Three strictly correlated electrons in a dot of 10 squares

In the continuous plane, the density ρ is constant on unit squares, listed with their lowest corners: A (1,0) 0.1, B (0,1) 0.1, C (1,1) 0.2, D (2,1) 0.25, E (0,2) 0.2, F (1,2) 0.3, G (2,2) 0.7, H (0,3) 0.75, J (2,3) 0.3, K (2,4) 0.1. Pairs at distance d repel with w = 1/√(d² + 1). V is the least mean repulsion of any plan, a joint distribution of the 3 positions with density ρ.

Bounds on V are rounded outwards (lower ones down, upper ones up), and the constant κ is rounded up. Gaps come from the printed numbers.

With ∫rρ = (4.8, 8) and ∫r²ρ = 34.200, the mean d² of a pair is at most (34.200 − 87.04/3) ≈ 5.187, which would need a fixed centre of mass. As w is falling and convex in d², V ≥ 1.206.

A plan on cell centres becomes a continuous one, with the same distances, when all particles slide together across their cells. This one gives V ≤ 1.384:
probability | cells | d² | repulsion, rounded
0.05 | AFJ | 4, 10, 2 | 0.447 + 0.302 + 0.577 = 1.326
0.05 | AGH | 5, 10, 5 | 0.408 + 0.302 + 0.408 = 1.118
0.1 | BGH | 5, 4, 5 | 0.408 + 0.447 + 0.408 = 1.263
0.2 | CGH | 2, 5, 5 | 0.577 + 0.408 + 0.408 = 1.393
0.1 | DEJ | 5, 4, 5 | 0.408 + 0.447 + 0.408 = 1.263
0.15 | DHJ | 8, 4, 4 | 0.333 + 0.447 + 0.447 = 1.227
0.1 | EGK | 4, 8, 4 | 0.447 + 0.333 + 0.447 = 1.227
0.25 | FGH | 1, 2, 5 | 0.707 + 0.577 + 0.408 = 1.692

For a lower bound, take any plan and round each coordinate up or down at random, independently and without bias, to a mesh of spacing h. That adds a variance of h²/6 on average, so if w″ ≤ κ the repulsion rises by at most κh²/6 for each pair and axis, or κh² in all. Here w″ peaks at d² = 1.5, and κ = 0.203 suffices. Whatever the plan, each cell's weight goes equally to its corners, giving node occupations m. So for any potential u on the nodes, the rounded plan costs at least the mesh bound, Σmu + min(repulsion − Σu), minimized over all their configurations. For h = 1, with an optimal u rounded:
y = 0, x = 1, 2: m = 0.025, 0.025; u = 0.01, 0.03
y = 1, x = 0, 1, 2, 3: m = 0.025, 0.1, 0.1375, 0.0625; u = 0.102, 0.207, 0.231, 0.126
y = 2, x = 0, 1, 2, 3: m = 0.075, 0.2, 0.3625, 0.2375; u = 0.215, 0.478, 0.557, 0.33
y = 3, x = 0, 1, 2, 3: m = 0.2375, 0.3125, 0.325, 0.25; u = 0.251, 0.527, 0.617, 0.365
y = 4, x = 0, 1, 2, 3: m = 0.1875, 0.1875, 0.1, 0.1; u = 0.146, 0.291, 0.327, 0.182
y = 5, x = 2, 3: m = 0.025, 0.025; u = 0.09, 0
Rounded down, Σmu is 1.1070 and the minimum is 0.1278, with particles at (2, 2), (1, 3) and (2, 5).

Finer meshes, with upper bounds from sliding plans across cells of side h (the best of which stands for V in gap/V), give
h | nodes | mesh bound | κh², rounded up | V ≥ | V ≤ | gap/V | time
1 | 20 | 1.234 | 0.203 | 1.031 | 1.384 | 27% | 0.02 s
1/2 | 59 | 1.279 | 0.051 | 1.228 | 1.318 | 6.9% | 0.05 s
1/3 | 118 | 1.287 | 0.023 | 1.264 | 1.305 | 3.2% | 0.2 s
1/4 | 197 | 1.2909 | 0.0127 | 1.2782 | 1.3001 | 1.7% | 0.7 s
1/6 | 415 | 1.2932 | 0.0057 | 1.2875 | 1.2974 | 0.76% | 6 s

Averages over the finest plan (uncertified):
one electron in | the others' centre | nearest neighbour
A, around (1.5, 0.5) | (1.5, 3.0) | 2.3
B, around (0.5, 1.5) | (1.8, 3.0) | 2.0
C, around (1.5, 1.5) | (1.6, 3.2) | 1.8
D, around (2.5, 1.5) | (1.3, 3.1) | 1.8
E, around (0.5, 2.5) | (2.3, 3.0) | 1.9
F, around (1.5, 2.5) | (1.6, 3.0) | 1.6
G, around (2.5, 2.5) | (1.1, 2.7) | 1.7
H, around (0.5, 3.5) | (2.1, 2.2) | 1.9
J, around (2.5, 3.5) | (1.3, 2.4) | 1.8
K, around (2.5, 4.5) | (1.5, 2.4) | 2.3